Periodic minorants for the fluxonium potential 0.25φ² + 10 cos φ

A Josephson junction shunted by an inductor, at half a flux quantum, has H = 4n² + V in units of its charging energy, with V = 0.25φ² + 10 cos φ. Here n = −i d/dφ, and φ runs over the whole line. Bound the two lowest levels, E₀ and E₁.

Bounds, including those on π² and E₁ − E₀, are rounded outwards (lower ones down, upper ones up). Gaps come from the printed numbers.

Replacing the cosine by −10 leaves an oscillator of frequency 2, so E₀ ≥ −9.00 and E₁ ≥ −7.00. To do better, take a whole number M, put z = cos(φ/M), and keep the first J of the positive terms in φ² = M²[2(1 − z) + (1/3)(1 − z)² + (4/45)(1 − z)³ + …], for |φ| ≤ πM. Neumann cuts at ±πM only lower the levels, so in each parity the lesser of the inner level and the least V outside is a lower bound. With M = 3, V > 12.05 outside, as π² > 9.8, and J = 1 gives V ≥ 40z³ − 34.5z + 4.5 inside. The inner problem's lowest even and odd states ψ have the sign of a factor G, so μₜ = ∫zᵗGψ dφ are moments of a positive measure (Handy and Bessis). Write (H − E)Gh(z) = GR, with primes for d/dz. Then ∫GRψ dφ = 0 is their recursion.
For E₀, with G = 1 and μ₀ = 1:
  R = ((4/9)z² − 4/9)h″ + (4/9)zh′ + (40z³ − 34.5z + 4.5 − E)h
  40μₜ₊₃ − 34.5μₜ₊₁ + [(1/18)(8t² + 81) − E]μₜ − (4/9)t(t − 1)μₜ₋₂ = 0
  μ₃ = (−9 + 2E + 69μ₁)/80
  μ₄ = (−89μ₁ + 18Eμ₁ + 621μ₂)/720
  μ₅ = (−4309 + 1242E + 42849μ₁ − 9040μ₂ + 1440Eμ₂)/57600
At E = −3.66,
  h = −z⁹ + z⁸ + 1.2z⁷ − 0.3z⁶ − z⁵ − 0.47z⁴ + 0.083z³ + 0.308z² + 0.1535z + 0.0342
  h′ = −9z⁸ + 8z⁷ + 8.4z⁶ − 1.8z⁵ − 5z⁴ − 1.88z³ + 0.249z² + 0.616z + 0.1535
  h″ = −72z⁷ + 56z⁶ + 50.4z⁵ − 9z⁴ − 20z³ − 5.64z² + 0.498z + 0.616
  R = −40z¹² + 40z¹¹ + 82.5z¹⁰ − 90.66z⁹ − (10079/225)z⁸ + (89213/1500)z⁷ + (12787/2250)z⁶ − (4729/360)z⁵ + (8917/90000)z⁴ + (72019/112500)z³ + (244577/900000)z² − (36203/450000)z + 1489/281250
R is positive for −1 < z < 1, with minimum 3.9×10⁻⁴ at z ≈ 0.118. As h > 0 too, the local energy E + R/h exceeds E, and E₀ > −3.66 (Barta).
For E₁, with G = sin(φ/6) and μ₀ = 1:
  R = ((4/9)z² − 4/9)h″ + ((8/9)z + 4/9)h′ + (40z³ − 34.5z + 83/18 − E)h
  40μₜ₊₃ − 34.5μₜ₊₁ + [(1/18)(8t² + 8t + 83) − E]μₜ + (4/9)tμₜ₋₁ − (4/9)t(t − 1)μₜ₋₂ = 0
  μ₃ = (−83 + 18E + 621μ₁)/720
  μ₄ = (−8 − 99μ₁ + 18Eμ₁ + 621μ₂)/720
  μ₅ = (−4447 + 1242E + 41569μ₁ − 10480μ₂ + 1440Eμ₂)/57600
At E = −3.8,
  h = z⁷ + z⁶ − 3z⁵ − 0.3z⁴ + 0.5z³ + 0.645z² + 0.224z + 0.067
  h′ = 7z⁶ + 6z⁵ − 15z⁴ − 1.2z³ + 1.5z² + 1.29z + 0.224
  h″ = 42z⁵ + 30z⁴ − 60z³ − 3.6z² + 3z + 1.29
  R = 40z¹⁰ + 40z⁹ − 154.5z⁸ − 13.2z⁷ + (6916/45)z⁶ − (541/12)z⁵ − 33.48z⁴ + (48359/3600)z³ + (10103/6000)z² − 0.9883z + 2693/30000
R is positive for −1 < z < 1, with minimum 0.0028 at z ≈ 0.542. Also h > 0, so E₁ > −3.8.

The table has the best bounds found for other M and J too, each with an exactly checked h. Diagonalization guides the choice of M, E and the highest moment, and the times leave out the lower orders run first. The gap is from E₀'s lower bound to its best upper bound, which is given below, relative to E₁ − E₀ ≈ 0.0127.

M | J | highest moment in either parity | E₀ ≥ | E₁ ≥ | gap | seconds
3 | 1 | 16 | −3.60 | −3.58 | 19 | 0.3
3 | 2 | 20 | −3.400 | −3.387 | 3.2 | 0.4
4 | 1 | 24 | −3.50 | −3.49 | 11 | 0.5
4 | 3 | 32 | −3.3615 | −3.3488 | 0.14 | 1
5 | 4 | 40 | −3.359757 | −3.347026 | 0.0042 | 2
6 | 6 | 40 | −3.3597053 | −3.34697171 | 1.7×10⁻⁴ | 3

For M = 4 and J = 3 the potential is (3600z⁴ − 16z³ − 3492z² − 528z + 886)/45. Moments up to z⁴, z⁸, z¹², z¹⁶, z²⁰, z²⁴ and z³² give E₀ ≥ −7.7, −5.4, −3.76, −3.406, −3.3641, −3.3616 and −3.3615.

From above, a Gaussian of variance v, and φ times it, have the energies
  1/v + 0.25v + 10 exp(−0.5v)
  3/v + 0.75v + 10(1 − v) exp(−0.5v)

oscillator states of each parity | v | E₀ ≤ | E₁ ≤
1 | 4 | 2.61 | −0.31
4 | 1.4 | −3.311 | −3.252
12 | 0.6 | −3.3597028 | −3.34697094
45 | 0.8 | −3.3597032 | −3.34697114

So the best bounds put the transition energy E₁ − E₀ in [0.01273149, 0.01273416].